A sum of squares for an interacting p-wave superconductor on an infinite comb

The c are fermion operators, and n = c†c. The number of particles is free. H is the sum of h over all shifts of the site numbers by multiples of 2. Enclose the ground-state energy per cell, e₀, for
  (a) h = −n₁n₂ + 2n₁n₃ + (2c₂c₁ + c₃c₁ − c†₁c₂ − 2c†₁c₃ + h.c.)
  (b) h = 2n₁n₂ + 2n₁n₃ + (2c₂c₁ + 2c₃c₁ − c†₁c₂ − c†₁c₃ + h.c.)

Bounds are rounded outwards (lower ones down, upper ones up). Percentages come from the rounded numbers as printed.

(a) The aim is to write the energy as a constant plus squares A†A, whose means cannot be negative. H is unchanged by complex conjugation and shifts. Average the ground state over the group that these generate, and write ≃ between operators that then have equal means. Then h ≃ 4c₂c₁ + 2c₃c₁ − 2c†₁c₂ − 4c†₁c₃ − n₁n₂ + 2n₁n₃. Take
  A₁ = c₁ − 4c₄ − c₅ + 2c†₁ + 6c†₃ + 2c†₅ − 2n₁c†₃
    A₁†A₁ = 44 − 23n₁ − 36n₃ + 16n₄ − 3n₅ + 20n₁n₃ + (6c₃c₁ + 8c₄c₁ + 4c₅c₁ + 24c₄c₃ + 6c₅c₃ − 8c₅c₄ − 8c†₁c₃ − 4c†₁c₄ − 5c†₁c₅ − 12c†₃c₅ + 4c†₄c₅ − 8n₁c₄c₃ − 2n₁c₅c₃ + 4n₁c†₃c₅ + h.c.) ≃ 44 − 62n₁ + 16n₂ + 48c₂c₁ + 24c₃c₁ + 16c₄c₁ + 8c₅c₁ − 16c₃c₂ − 40c†₁c₃ − 8c†₁c₄ − 10c†₁c₅ + 8c†₂c₃ + 20n₁n₃ − 16n₁c₄c₃ − 4n₁c₅c₃ + 8n₁c†₃c₅
  A₂ = 3c₁ − 11c₃ + 4c₄ + 5c₅ − 5c†₃ − 8c†₄ − 4c†₅ − 4n₁c₃ + 2n₁c†₃
    A₂†A₂ = 105 − 7n₁ + 96n₃ − 48n₄ + 9n₅ + 120n₁n₃ − (15c₃c₁ + 24c₄c₁ + 12c₅c₁ − 108c₄c₃ − 69c₅c₃ − 24c₅c₄ + 33c†₁c₃ − 12c†₁c₄ − 15c†₁c₅ + 84c†₃c₄ + 75c†₃c₅ + 12c†₄c₅ − 24n₁c₄c₃ − 6n₁c₅c₃ + 12n₁c†₃c₅ + h.c.) ≃ 105 + 98n₁ − 48n₂ + 216c₂c₁ + 108c₃c₁ − 48c₄c₁ − 24c₅c₁ + 48c₃c₂ − 168c†₁c₂ − 216c†₁c₃ + 24c†₁c₄ + 30c†₁c₅ − 24c†₂c₃ + 120n₁n₃ + 48n₁c₄c₃ + 12n₁c₅c₃ − 24n₁c†₃c₅
  A₃ = n₁ − n₁n₂
    A₃² = n₁ − n₁n₂
Let W = 3A₁†A₁ + A₂†A₂ + 90A₃², and compare it with the energy term by term:
operator | coefficient in W | in 90h
c†₁c₂ | −168 | −180
c†₁c₃ | 3·(−40) − 216 = −336 | −360
c₂c₁ | 3·48 + 216 = 360 | 360
c₃c₁ | 3·24 + 108 = 180 | 180
n₁n₂ | 90·(−1) = −90 | −90
n₁n₃ | 3·20 + 120 = 180 | 180
n₁ | 3·(−62) + 98 + 90 = 2 | 0
c†₁c₄ | 3·(−8) + 24 = 0 | 0
c†₁c₅ | 3·(−10) + 30 = 0 | 0
c₅c₁ | 3·8 − 24 = 0 | 0
n₂ | 3·16 − 48 = 0 | 0
c†₂c₃ | 3·8 − 24 = 0 | 0
c₄c₁ | 3·16 − 48 = 0 | 0
c₃c₂ | 3·(−16) + 48 = 0 | 0
n₁c₄c₃ | 3·(−16) + 48 = 0 | 0
n₁c₅c₃ | 3·(−4) + 12 = 0 | 0
n₁c†₃c₅ | 3·8 − 24 = 0 | 0
1 | 3·44 + 105 = 237 | 0
So 90h ≃ W − 237 − 2n₁ − 12c†₁c₂ − 24c†₁c₃. As ⟨W⟩ ≥ 0 and products of n's have means in [0, 1] and the other terms in [−½, ½], e₀ ≥ (−237 − 2 − 6 − 12)/90 = −257/90 ≥ −2.8556.

For an upper bound, take the state (unnormalized; a ket lists its sites' occupations, and its own creation operators stand in the order of those sites), repeated every four sites:
  7|0000⟩ − 7|1100⟩ − |1010⟩ − 3|1001⟩ + 3|0110⟩ + |0101⟩ − 7|0011⟩ + 5|1111⟩ on sites 1, 2, 3 and 4, with ⟨c†₁c₂⟩ = −1/32, ⟨c†₁c₃⟩ = 7/32, ⟨c₂c₁⟩ = ⟨c₄c₃⟩ = −7/16, ⟨c₃c₁⟩ = −1/16, ⟨n₁n₂⟩ = ⟨n₃n₄⟩ = 37/96, ⟨n₁n₃⟩ = 13/96, ⟨c†₃c₄⟩ = 1/32, ⟨n₃⟩ = ⟨n₁⟩ = 7/16
The blocks are created one after another. Between two of them, hopping and pairing have mean 0, and densities are independent. For two cells, this gives −2·(−1/32) − 4·(7/32) − 2·(1/32) = −7/8 from the hopping, 8·(−7/16) + 2·(−1/16) = −29/8 from the pairing and −2·(37/96) + 2·(13/96) + 2·(7/16)·(7/16) = −15/128 from the interaction. So per cell ⟨h⟩ = −591/256 ≤ −2.3085.

Hence −2.8556 ≤ e₀ ≤ −2.3085, a gap of 24% of the energy that the trial state gains by hopping and pairing (2.25 per cell). A ring of 12 sites gives −2.558 (uncertified).

(b) Average as before. Then h ≃ 4c₂c₁ + 4c₃c₁ − 2c†₁c₂ − 2c†₁c₃ + 2n₁n₂ + 2n₁n₃. Take
  A₁ = c₁ + 5c₃ − 2c₄ − 3c₅ − c†₁ + 3c†₃ + 2c†₄ + 3c†₅ + 2n₁c₃ − 2n₁c†₃
    A₁†A₁ = 23 − 8n₁ + 16n₃ + 32n₁n₃ + (10c₃c₁ + 16c₄c₃ + 24c₅c₃ + 6c†₁c₃ − 16c†₃c₄ − 24c†₃c₅ + h.c.) ≃ 23 + 8n₁ + 32c₂c₁ + 68c₃c₁ − 32c†₁c₂ − 36c†₁c₃ + 32n₁n₃
  A₂ = n₂ + c†₁c†₂ + n₁n₂
    A₂†A₂ = 1 − n₁ + 4n₁n₂ + (2c₂c₁ + h.c.) ≃ 1 − n₁ + 4c₂c₁ + 4n₁n₂
Let W = 7A₁†A₁ + 60A₂†A₂:
operator | in W | in 120h
c†₁c₂ | 7·(−32) = −224 | −240
c†₁c₃ | 7·(−36) = −252 | −240
c₂c₁ | 7·32 + 60·4 = 464 | 480
c₃c₁ | 7·68 = 476 | 480
n₁n₂ | 60·4 = 240 | 240
n₁n₃ | 7·32 = 224 | 240
n₁ | 7·8 + 60·(−1) = −4 | 0
1 | 7·23 + 60 = 221 | 0
So 120h ≃ W − 221 + 4n₁ + 16c₂c₁ + 4c₃c₁ − 16c†₁c₂ + 12c†₁c₃ + 16n₁n₃. Thus e₀ ≥ (−221 − 8 − 2 − 8 − 6)/120 = −49/24 ≥ −2.0417.

For an upper bound, take the state, repeated every four sites:
  7|0000⟩ − 3|1100⟩ − 3|1010⟩ − 2|1001⟩ + |0101⟩ − 4|0011⟩ + 2|1111⟩ on sites 1, 2, 3 and 4, with ⟨c†₁c₂⟩ = −1/46, ⟨c†₁c₃⟩ = 2/23, ⟨c₂c₁⟩ = −29/92, ⟨c₃c₁⟩ = −1/4, ⟨n₁n₂⟩ = ⟨n₁n₃⟩ = 13/92, ⟨c†₃c₄⟩ = 3/46, ⟨c₄c₃⟩ = −17/46, ⟨n₃n₄⟩ = 5/23, ⟨n₃⟩ = 29/92, ⟨n₁⟩ = 13/46
For two cells, this gives −2·(−1/46) − 2·(2/23) − 2·(3/46) = −6/23 from the hopping, 4·(−29/92) + 4·(−1/4) + 4·(−17/46) = −86/23 from the pairing and 4·(13/92) + 2·(5/23) + 2·(29/92)·(13/46) = 2493/2116 from the interaction. So per cell ⟨h⟩ = −5971/4232 ≤ −1.4109.

Hence −2.0417 ≤ e₀ ≤ −1.4109, a gap of 32% of the energy that the trial state gains by hopping and pairing (2 per cell). A ring of 12 sites gives −1.727.